Density-matrix bounds for H₂SiCHCHO as it twists about C1–C2, (6e, 5o)

The model geometry is planar Cs, with these bond lengths in Å: C1–O 1.21; C1–C2 1.46; Si–C2 1.73; C1–H1 1.11; C2–H2 1.09; Si–H3 1.48; Si–H4 1.48. Angles: Si–C2–C1 122°, O–C1–C2 125°, H2–C2–C1 118°, H1–C1–C2 115°, H3–Si–C2 125°, H4–Si–C2 121°. Dihedrals: Si–C2–C1–O 0°, H3–Si–C2–C1 0°. From there the two halves turn rigidly about C1–C2, until the dihedral O–C1–C2–Si is θ = 0°, 30°, 60°, 90°, 120°, 150° and 180°. At each point H is the Coulomb Hamiltonian of 6 electrons in the 5 natural orbitals of a singlet CASSCF/6-31G solution, with 16 inner orbitals kept full. This finite model is defined by its integrals in double precision, and its lower bounds say nothing about the continuum.

Orbitals at 0° (main atomic weights):
1: nonbonding; O 2s 38%, O 2p 28%, C1 2s 14%
2: π(C1–O, C1–C2); O 2p 40%, C1 2p 38%
3: π(Si–C2); C2 2p 38%, Si 3p 36%
4: π*(Si–C2); Si 3p 51%, C2 2p 23%
5: π*(C1–O, C1–C2); C1 2p 47%, O 2p 22%

E(θ) is H's lowest singlet eigenvalue, in millihartree (mEh) from −441.655 hartree. The correlation energy will mean its depth below the restricted Hartree–Fock solution of H that is reached from Φ, the closed-shell determinant of these orbitals with most weight in that state. How do the lower bounds hold up along this path, and do MP2 or coupled cluster fall below them?

Energy bounds are rounded outwards (lower ones down, upper ones up), and MP2, CCSD and CCSD(T) energies towards E. The bounds' gaps, and the percentages that follow, come from the printed numbers, and are rounded up where marked ≤.

⟨H⟩ is linear in the one- and two-electron density matrices (the moments), so its minimum under conditions that every state obeys is a lower bound, here certified in interval arithmetic. The minimizing moments are called the optimum. With annihilators a, occupations n = a†a and their total N, ⟨B†B⟩ ≥ 0 for any linear combination B of monomials aa (D), a†a† (Q) or a†a (G). For aaa (T1) or a†aa (T2), the three-electron terms cancel in ⟨B†B + BB†⟩ ≥ 0. The moments are spin-invariant, and obey the sum rules ⟨X(N − 6)⟩ = ⟨XS_z⟩ = 0 for X = 1 or a†a.

Full CI gives the trial state Ψ, which is numerically exact, so the gaps below are the lower bounds' own slack.
θ | natural occupations | weight of Φ | correlation energy | E ≤
0° | 2.00 1.93 1.87 0.14 0.07 | 0.90 | 66.9 | −68.637
30° | 2.00 1.92 1.87 0.13 0.08 | 0.90 | 67.9 | −66.896
60° | 2.00 1.91 1.87 0.13 0.09 | 0.89 | 71.0 | −62.210
90° | 2.00 1.91 1.87 0.13 0.09 | 0.89 | 73.4 | −58.603
120° | 2.00 1.91 1.87 0.14 0.09 | 0.89 | 72.1 | −59.863
150° | 2.00 1.92 1.86 0.14 0.08 | 0.89 | 69.4 | −65.370
180° | 2.00 1.92 1.86 0.14 0.07 | 0.89 | 68.4 | −68.731

Lower bounds, with each gap as a share of the correlation energy:
θ | DQ | DQG | DQG+T1 | DQG+T1+T2
0° | −100.0 (47%) | −70.96 (3.5%) | −68.773 (0.20%) | −68.638 (≤ 0.0015%)
30° | −97.3 (45%) | −68.743 (2.7%) | −67.016 (0.18%) | −66.897 (≤ 0.0015%)
60° | −89.9 (39%) | −62.895 (0.96%) | −62.299 (0.13%) | −62.211 (≤ 0.0015%)
90° | −82.7 (33%) | −58.748 (0.20%) | −58.664 (0.083%) | −58.606 (0.0041%)
120° | −81.0 (29%) | −60.376 (0.71%) | −59.920 (0.079%) | −59.865 (≤ 0.0028%)
150° | −86.7 (31%) | −66.905 (2.2%) | −65.439 (0.099%) | −65.371 (≤ 0.0015%)
180° | −91.1 (33%) | −70.78 (3.0%) | −68.816 (0.12%) | −68.732 (≤ 0.0015%)
mean seconds | 0.02 | 0.04 | 0.07 | 0.3

Next is the DQG optimum, uncertified. An eigenvalue is the least value of a condition's mean square over B with coefficients of norm 1 (– if above −10⁻⁵).
θ | DQG gap | largest difference from Ψ's occupations | T1 eigenvalue | T2 eigenvalue | gap closed by T1
0° | 2.323 | 0.0039 | −0.0087 | −0.015 | 94%
30° | 1.847 | 0.0033 | −0.0084 | −0.014 | 94%
60° | 0.685 | 0.0017 | −0.0047 | −0.0084 | 87%
90° | 0.145 | 0.0003 | −0.0017 | −0.013 | 58%
120° | 0.513 | 0.0011 | −0.0035 | −0.0072 | 89%
150° | 1.535 | 0.0026 | −0.0074 | −0.013 | 96%
180° | 2.049 | 0.0033 | −0.0082 | −0.014 | 96%

At 0°, where the DQG gap is largest in mEh, Ψ has the leading weights |22200⟩ 0.897, |22020⟩ 0.042, |21111⟩ 0.029 (digits are occupations of that point's natural orbitals, in order). The DQG optimum violates T2, for example on orbitals 2 [π(C1–O, C1–C2)], 4 [π*(Si–C2)] and 5 [π*(C1–O, C1–C2)]. Take B₁ = a†₂↓a₄↑a₂↑ and B₂ = a†₅↓a₅↑a₄↑ (braces are anticommutators).
rounded mean of | Ψ | DQG
{B₁†, B₁} = n₂↑(1−n₂↓)n₄↑ + (1−n₂↑)n₂↓(1−n₄↑) = n₂↓ − n₂↑n₂↓ + n₂↑n₄↑ − n₂↓n₄↑ | 0.011 | 0.003
{B₂†, B₂} = n₄↑n₅↑(1−n₅↓) + (1−n₄↑)(1−n₅↑)n₅↓ | 0.001 | 0.001
{B₁†, B₂} = −[n₄↑ + (1−n₄↑)]a†₂↑a†₅↓a₅↑a₂↓ = −a†₂↑a†₅↓a₅↑a₂↓ | −0.003 | −0.006
In the last column the cross term's size exceeds the Cauchy–Schwarz limit √(0.003×0.001) = 0.002. For B = B₁ + B₂, ⟨B†B + BB†⟩ = 0.003 + 0.001 − 2×0.006 = −0.008, against 0.006 in Ψ. Alone, this 2×2 block gives E ≥ −70.257, closing 30% of the gap.

That optimum also violates T1, for example on orbitals 2 [π(C1–O, C1–C2)], 3 [π(Si–C2)] and 5 [π*(C1–O, C1–C2)]. Take B₁ = a₅↑a₃↑a₂↓ and B₂ = a₅↓a₃↑a₂↑.
rounded mean of | Ψ | DQG
{B₁†, B₁} = n₂↓n₃↑n₅↑ + (1−n₂↓)(1−n₃↑)(1−n₅↑) = 1 − n₂↓ − n₃↑ − n₅↑ + n₂↓n₃↑ + n₂↓n₅↑ + n₃↑n₅↑ | 0.0120 | 0.0038
{B₂†, B₂} = n₂↑n₃↑n₅↓ + (1−n₂↑)(1−n₃↑)(1−n₅↓) | 0.0021 | 0.0010
{B₁†, B₂} = [n₃↑ + (1−n₃↑)]a†₂↓a†₅↑a₅↓a₂↑ = a†₂↓a†₅↑a₅↓a₂↑ | 0.0035 | 0.0063
In the last column the cross term's size exceeds the Cauchy–Schwarz limit √(0.0038×0.0010) = 0.0019. For B = B₁ − B₂, ⟨B†B + BB†⟩ = 0.0038 + 0.0010 − 2×0.0063 = −0.0078, against 0.0071 in Ψ. Alone, this 2×2 block gives E ≥ −70.440, closing 22% of the gap.

At 90°, Ψ has the leading weights |22200⟩ 0.890, |22020⟩ 0.064, |20202⟩ 0.042. The DQG optimum violates T2, for example on orbitals 2 [π(C1–O)], 3 [π(Si–C2)] and 4 [π*(Si–C2)]. Take B₁ = a†₃↓a₄↓a₄↑, B₂ = n₂↓a₃↑, B₃ = n₃↓a₃↑ and B₄ = n₄↑a₃↑, with {B₁†, B₂} = 0.
rounded mean of | Ψ | DQG
{B₁†, B₁} = (1−n₃↓)n₄↑n₄↓ + n₃↓(1−n₄↑)(1−n₄↓) = n₃↓ − n₃↓n₄↑ − n₃↓n₄↓ + n₄↑n₄↓ | 0.9997 | 0.9995
{B₂†, B₂} = n₂↓n₃↑ + n₂↓(1−n₃↑) | 0.9550 | 0.9549
{B₃†, B₃} = n₃↑n₃↓ + (1−n₃↑)n₃↓ | 0.9330 | 0.9329
{B₄†, B₄} = n₃↑n₄↑ + (1−n₃↑)n₄↑ | 0.0670 | 0.0672
{B₁†, B₃} = a†₄↑a†₄↓a₃↓a†₃↓a₃↓a₃↑ = a†₄↑a†₄↓a₃↓a₃↑ | −0.2498 | −0.2497
{B₁†, B₄} = a†₄↑a₄↑a₃↑a†₄↑a†₄↓a₃↓ = −a†₄↑a†₄↓a₃↓a₃↑ | 0.2498 | 0.2497
{B₂†, B₃} = n₂↓n₃↑n₃↓ + n₂↓(1−n₃↑)n₃↓ = n₂↓n₃↓ | 0.8911 | 0.9059
{B₂†, B₄} = n₂↓n₃↑n₄↑ + n₂↓(1−n₃↑)n₄↑ = n₂↓n₄↑ | 0.0639 | 0.0490
{B₃†, B₄} = n₃↑n₃↓n₄↑ + (1−n₃↑)n₃↓n₄↑ = n₃↓n₄↑ | 0.0002 | 0.0002
For B = 3B₁ − 4B₂ + 5B₃ − 8B₄, the last column gives ⟨B†B + BB†⟩ = 9×0.9995 + 16×0.9549 + 25×0.9329 + 64×0.0672 − 30×0.2497 − 48×0.2497 − 40×0.9059 + 64×0.0490 − 80×0.0002 = −0.6954, against 0.8355 in Ψ. Alone, this 4×4 block, the better of two tried, gives E ≥ −58.744, closing 2.8% of the gap.

At 180°, Ψ has the leading weights |22200⟩ 0.893, |22020⟩ 0.045, |21111⟩ 0.030. The DQG optimum violates T2, for example on orbitals 2 [π(C1–O, C1–C2)], 4 [π*(Si–C2)] and 5 [π*(C1–O, C1–C2)]. Take B₁ = a†₂↓a₄↑a₂↑ and B₂ = a†₅↓a₅↑a₄↑.
rounded mean of | Ψ | DQG
{B₁†, B₁} = n₂↑(1−n₂↓)n₄↑ + (1−n₂↑)n₂↓(1−n₄↑) = n₂↓ − n₂↑n₂↓ + n₂↑n₄↑ − n₂↓n₄↑ | 0.0122 | 0.0041
{B₂†, B₂} = n₄↑n₅↑(1−n₅↓) + (1−n₄↑)(1−n₅↑)n₅↓ | 0.0012 | 0.0002
{B₁†, B₂} = −[n₄↑ + (1−n₄↑)]a†₂↑a†₅↓a₅↑a₂↓ = −a†₂↑a†₅↓a₅↑a₂↓ | −0.0033 | −0.0059
In the last column the cross term's size exceeds the Cauchy–Schwarz limit √(0.0041×0.0002) = 0.0009. For B = B₁ + B₂, ⟨B†B + BB†⟩ = 0.0041 + 0.0002 − 2×0.0059 = −0.0075, against 0.0068 in Ψ. Alone, this 2×2 block, the better of two tried, gives E ≥ −70.267, closing 25% of the gap.

MP2, CCSD (iterated from the CISD amplitudes) and CCSD(T) are floating-point values for the same H, on the restricted Hartree–Fock solution that Φ relaxes to.
θ | HOMO–LUMO gap (hartree) | MP2 | CCSD | CCSD(T)
0° | 0.41 | −38.7 | −68.18 | −68.520
30° | 0.41 | −36.5 | −66.46 | −66.768
60° | 0.43 | −30.4 | −61.95 | −62.114
90° | 0.44 | −25.4 | −58.534 | −58.570
120° | 0.43 | −27.1 | −59.65 | −59.788
150° | 0.41 | −33.9 | −65.00 | −65.269
180° | 0.40 | −37.8 | −68.36 | −68.652
All the values shown lie above the upper bounds, and so above E.

One point's lower bound and another's upper bound enclose E(90°) − E(180°), which the trial energies put at 10.128.
conditions | at least | at most | width over that
DQG | −58.748 − (−68.731) = 9.983 | −58.603 − (−70.78) = 12.177 | 22%
DQG+T1 | −58.664 − (−68.731) = 10.067 | −58.603 − (−68.816) = 10.213 | 1.4%
DQG+T1+T2 | −58.606 − (−68.731) = 10.125 | −58.603 − (−68.732) = 10.129 | 0.039%
DQG+T1+T2 proves that 180° is the lowest of these points in this orbital space, whereas DQG+T1 cannot rule out 0°.